Density-matrix conditions for azete in the Pariser–Parr–Pople model

The molecule is C₃H₃N, with the SMILES C1=CN=C1. Its four heavy atoms, numbered in that order, have one π orbital each, and the four bonds are 1–2–3–4 and 1–4. The Hamiltonian is H = −t Σ hᵢⱼ + Σ εᵢnᵢ + U Σ nᵢ↑nᵢ↓ + Σ Vᵢⱼ(nᵢ − 1)(nⱼ − 1), where hᵢⱼ = Σσ (c†ᵢσ cⱼσ + h.c.) hops along a bond. Here t = 2.4 eV and U = 8 eV. The site energy εᵢ is −2 eV on nitrogen 3, and 0 elsewhere. The geometry is idealized as flat, with bonds of 1.4 Å and regular rings. The last sum has each pair of atoms once. At r Å apart, Vᵢⱼ is the screened form U/(2√(1 + 0.6117r²)) rounded to 0.01 eV, which at the shortest distances gives 2.70 eV at 1.40 Å and 2.17 eV at 1.98 Å.

We bound E₀, the lowest energy of this finite lattice model with four π electrons and any spin, by minimizing ⟨H⟩ under conditions that every two-electron density matrix obeys. The dual solutions are verified in interval arithmetic.

Bounds are rounded outwards (lower ones down, upper ones up). Gaps, gains and their percentages come from the printed numbers, and those marked ≤ are rounded up.

The Hückel levels are −5.451, −0.958, 0 and 4.410 eV, so four free electrons close a shell below a gap of 0.958 eV. The best determinant found, which breaks spin symmetry with |n↑ − n↓| up to 0.69, gives E₀ ≤ −8.1612 eV and a numerical eigenvector of spin 0 over 36 determinants gives E₀ ≤ −8.6223 eV, a correlation energy of 0.4611 eV.

Averaged over spin rotations and the symmetry (2↔4), the one- and two-electron density matrices have 53 distinct entries, which fix ⟨H⟩ and are tied by ⟨Σnᵢ⟩ = 4 and ⟨c†c(Σnᵢ − 4)⟩ = 0. Condition D asks for ⟨A†A⟩ ≥ 0 for every combination A of products cc, which gives blocks of 10 singlet and 6 triplet pairs. Alone, it lets all 6 electron pairs take the ground state of two electrons with the one-body terms divided by 3, after the products of charges are expanded. That energy is at least −5.5716 eV for a singlet and −4.7886 eV for a triplet, so E₀ ≥ 15.14 + 6×(−5.5716) = −18.2896 eV. This puts 3.48 electrons in one orbital.

Q does the same for c†c†, and G for c†c less a constant, with 16 charge and 16 spin operators. T1 and T2 ask for ⟨A†A + AA†⟩ ≥ 0 with A made of ccc or of c†cc, in which three-electron terms cancel; T2 has 64 spin-½ and 24 spin-3/2 operators. Symmetry splits the blocks further.

conditions | largest block | seconds | E₀ ≥ | gap/correlation energy
DQ | 7 | 0.06 | −8.908 | 62%
DG | 10 | 0.09 | −8.756 | 29%
DQG | 10 | 0.1 | −8.7182 | 21%
DQG + T1 | 11 | 0.2 | −8.6246 | 0.50%
DQG + T2 terms within a bond | 15 | 0.1 | −8.7182 | 21%
DQG + T2 terms on any two atoms | 24 | 0.1 | −8.6880 | 14%
DQG + T1 + T2 | 36 | 0.3 | −8.6224 | ≤0.03%

The optima found violate the missing conditions by these lowest eigenvalues, for A with a unit vector of coefficients over distinct products of spin orbitals.

optimum | Q (singlet, triplet) | G (charge, spin) | T1 (spin ½, 3/2) | T2 (spin ½, 3/2)
D | −0.92, −0.92 | −0.87, −3.5 | −0.99, −0.99 | −3.5, −3.5
DQ | imposed | −0.034, −0.050 | −0.094, −0.025 | −0.13, −0.072
DG | −0.036, −0.00081 | imposed | −0.041, −0.018 | −0.056, −0.028
DQG | imposed | imposed | −0.012, −0.017 | −0.019, −0.028
DQG + T1 | imposed | imposed | imposed | −0.00061, ≈ 0

A most violated T2 operator at the DQG optimum has 0%, 70% and 30% of its weight on one, two and three atoms. Of the 0.0958 eV that T1 and T2 gain together, T1 alone brings 98% and T2 within bonds 0%. Taking one block out of DQG lowers its unrounded bound (in eV) by 0.160 for G's spin block, 0.108 for G's charge block, 0.037 for Q's singlets and 0.024 for D's singlets, and by under 0.001 for D's triplets or Q's triplets. Some of the uncertified optimal moments compare with the symmetry-averaged trial state's as follows.

moment | DQ | DQG | all five | trial state
⟨n₁⟩ | 0.956 | 0.972 | 0.980 | 0.980
⟨n₂⟩ | 0.969 | 0.966 | 0.967 | 0.967
⟨n₃⟩ | 1.106 | 1.097 | 1.086 | 1.086
⟨n₁↑n₁↓⟩ | 0.071 | 0.087 | 0.094 | 0.094
⟨n₂↑n₂↓⟩ | 0.080 | 0.087 | 0.093 | 0.093
⟨n₃↑n₃↓⟩ | 0.158 | 0.160 | 0.158 | 0.158
⟨h₁₂⟩ | 0.902 | 0.903 | 0.902 | 0.902
⟨h₂₃⟩ | 0.927 | 0.929 | 0.932 | 0.932
⟨S₁·S₂⟩ | −0.172 | −0.329 | −0.371 | −0.371
⟨S₂·S₃⟩ | −0.182 | −0.324 | −0.363 | −0.363
natural occupation 1 | 1.920 | 1.920 | 1.921 | 1.921
natural occupation 2 | 1.000 | 1.009 | 1.000 | 1.000
natural occupation 3 | 1.000 | 0.991 | 1.000 | 1.000
natural occupation 4 | 0.080 | 0.080 | 0.079 | 0.079

As the electron number N varies, the first three rungs give these lower bounds.

N | best determinant | trial spin | E₀ ≤ | DQ | DG | DQG | last gap/correlation energy
2 | −6.89144 | 0 | −7.30895 | −7.30896 | −7.30896 | −7.30896 | ≤0.01%
3 | −9.193 | 1/2 | −9.588 | −10.033 | −9.739 | −9.708 | 30%
4 | −8.1612 | 0 | −8.6223 | −8.908 | −8.756 | −8.7182 | 21%
5 | −2.244 | 1/2 | −2.644 | −3.057 | −3.271 | −2.761 | 29%
6 | 7.13511 | 0 | 6.71309 | 6.71308 | 6.469 | 6.71308 | ≤0.01%